The fourth electron miniband of a nonpolar ZnO/MgZnO superlattice with eight layers in 11.5 nm

At zero in-plane momentum, an electron's envelope u(z) has H = −(d/dz) p (d/dz) + V, with p = (38.1/m) meV nm² for a relative mass m. These model layers repeat without end:

layer | material | d (nm) | V (meV) | m
1 | Mg0.3Zn0.7O | 0.5 | 420 | 0.3
2 | ZnO | 2 | 0 | 0.24
3 | Mg0.3Zn0.7O | 1 | 420 | 0.3
4 | ZnO | 1.5 | 0 | 0.24
5 | Mg0.3Zn0.7O | 0.8 | 420 | 0.3
6 | ZnO | 2.5 | 0 | 0.24
7 | Mg0.3Zn0.7O | 1.2 | 420 | 0.3
8 | ZnO | 2 | 0 | 0.24

Enclose miniband 4 for all Bloch vectors, in meV.

All bounds are rounded outwards (lower ones down, upper ones up). Widths, gaps and percentages come from the printed bounds.

A free (Neumann) cut lets u jump, so it can only lower the levels. A hard (Dirichlet) one forces u = 0, and can only raise them. Neither leaves any dependence on the Bloch vector. Cutting all eight interfaces leaves boxes with levels V + p(jπ/d)², from j = 0 if free and j = 1 if hard. Here p ≈ 127.0, 158.75, 127.0, 158.75, 127.0, 158.75, 127.0, 158.75 and pπ²/d² ≈ 5014, 391.7, 1253, 696.4, 1958, 250.7, 870.4, 391.7. Rounded outwards, the free levels start 0, 0, 0, 0, 250 and the hard ones 251, 392, 392, 697, 1003.

Cutting through the middles of layers 1, 3, 5 and 7 leaves four wells.

between layers | lowest free levels ≥ | lowest hard levels ≤
1 and 3 | 85.5, 403.7 | 202.5, 816.7
3 and 5 | 127.8, 537.3 | 269.3, 1092.8
5 and 7 | 79.3, 319.9 | 130.1, 523.1
7 and 1 | 88.8, 404.5 | 194.8, 782.2

Sorted, these put miniband 4 in [127.8, 269.3] and miniband 5 above 319.9, which proves a gap between them.

Each level is certified by a count. A layer's solution with end values u and w gives ⟨H − E⟩ = a(u² + w²) − 2buw, where q = √(|E − V|/p), a = pq cot qd and b = pq/sin qd (hyperbolic if E < V). Adding these forms gives an exact Schur complement, a cyclic matrix in which neighbouring interfaces couple by −b (the last by +b if u is antiperiodic). So the levels below E number Σ ⌊qd/π⌋, over layers with E > V, plus that matrix's negative pivots (Wittrick–Williams).

By Floquet theory the bottom of miniband 4 is the fourth antiperiodic level. At E = 197.4, with p and q unrounded in the later columns:

layer | E − V | q | qd | a | b
1 | −222.6 | 1.3239 | 0.662 | 290.06 | 236.36
2 | 197.4 | 1.1151 | 2.230 | −137.22 | 223.98
3 | −222.6 | 1.3239 | 1.324 | 193.76 | 96.30
4 | 197.4 | 1.1151 | 1.673 | −18.10 | 177.95
5 | −222.6 | 1.3239 | 1.059 | 214.10 | 132.54
6 | 197.4 | 1.1151 | 2.788 | −479.26 | 510.91
7 | −222.6 | 1.3239 | 1.589 | 182.77 | 71.65
8 | 197.4 | 1.1151 | 2.230 | −137.22 | 223.98

From the interface before layer 1, the diagonal is 152.84, 152.84, 56.54, 175.66, 196.00, −265.16, −296.49, 45.55 and the corner entry 223.98. These rounded entries have pivots 153, −213, 292, 144, −24.0, 467, −855, 1.5, of the same signs as the exact ones, so the count is 0 + 3 = 3 and the bottom is above 197.4.

The top of miniband 4 is the fourth periodic level. At E = 207.5:

layer | E − V | q | qd | a | b
1 | −212.5 | 1.2935 | 0.647 | 288.47 | 237.12
2 | 207.5 | 1.1433 | 2.287 | −157.83 | 240.52
3 | −212.5 | 1.2935 | 1.294 | 191.01 | 97.46
4 | 207.5 | 1.1433 | 1.715 | −26.34 | 183.40
5 | −212.5 | 1.2935 | 1.035 | 211.74 | 133.60
6 | 207.5 | 1.1433 | 2.858 | −623.19 | 649.09
7 | −212.5 | 1.2935 | 1.552 | 179.71 | 72.85
8 | 207.5 | 1.1433 | 2.287 | −157.83 | 240.52

From the interface before layer 1, the diagonal is 130.64, 130.64, 33.18, 164.67, 185.40, −411.45, −443.48, 21.88 and the corner entry −240.52. These rounded entries have pivots 131, −300, 226, 123, −88.8, −210, 1559, −1.2, of the same signs as the exact ones, so the count is 0 + 4 = 4 and the top is below 207.5.

Bisecting on the same count gives the levels for each choice of cut:

cut at | bottom ≥ | top ≤ | excess over the last row's width | time
every interface | 0 | 697 | 6877% | –
every barrier | 127.8 | 269.3 | 1316% | 0.8 s
middle of layer 1 only | 190.1 | 211.0 | 109% | 0.1 s on average
middle of layer 2 only | 191 | 380 | 1792% | –
middle of layer 3 only | 168.3 | 216.8 | 385% | –
middle of layer 4 only | 191 | 373 | 1722% | –
middle of layer 5 only | 183.1 | 234.7 | 417% | –
middle of layer 6 only | 167 | 372 | 1952% | –
middle of layer 7 only | 197.46 | 207.89 | 4.4% | –
middle of layer 8 only | 172 | 376 | 1942% | –
no cut | 197.46 | 207.45 | – | 70 ms

The free cut in layer 3 loses about 29 at the bottom. Adding γu² just after it and subtracting γu² just before it changes nothing in the uncut crystal, but makes the bound 191.91 at γ = 260, 197.46 at γ = 520 and 193.57 at γ = 1000 meV nm. These γ are chosen from the uncut crystal's edge state, as about half, once and twice its p(du/dz)/u ≈ 524 there.

With no cut, the bottom is also at most 197.47 and the top at least 207.44, so the width lies in [9.97, 9.99]. Miniband 3 ends in [167.63, 167.64], so the gap below lies in [29.82, 29.84]. Miniband 5 starts in [379.71, 379.72], so the gap above lies in [172.26, 172.28].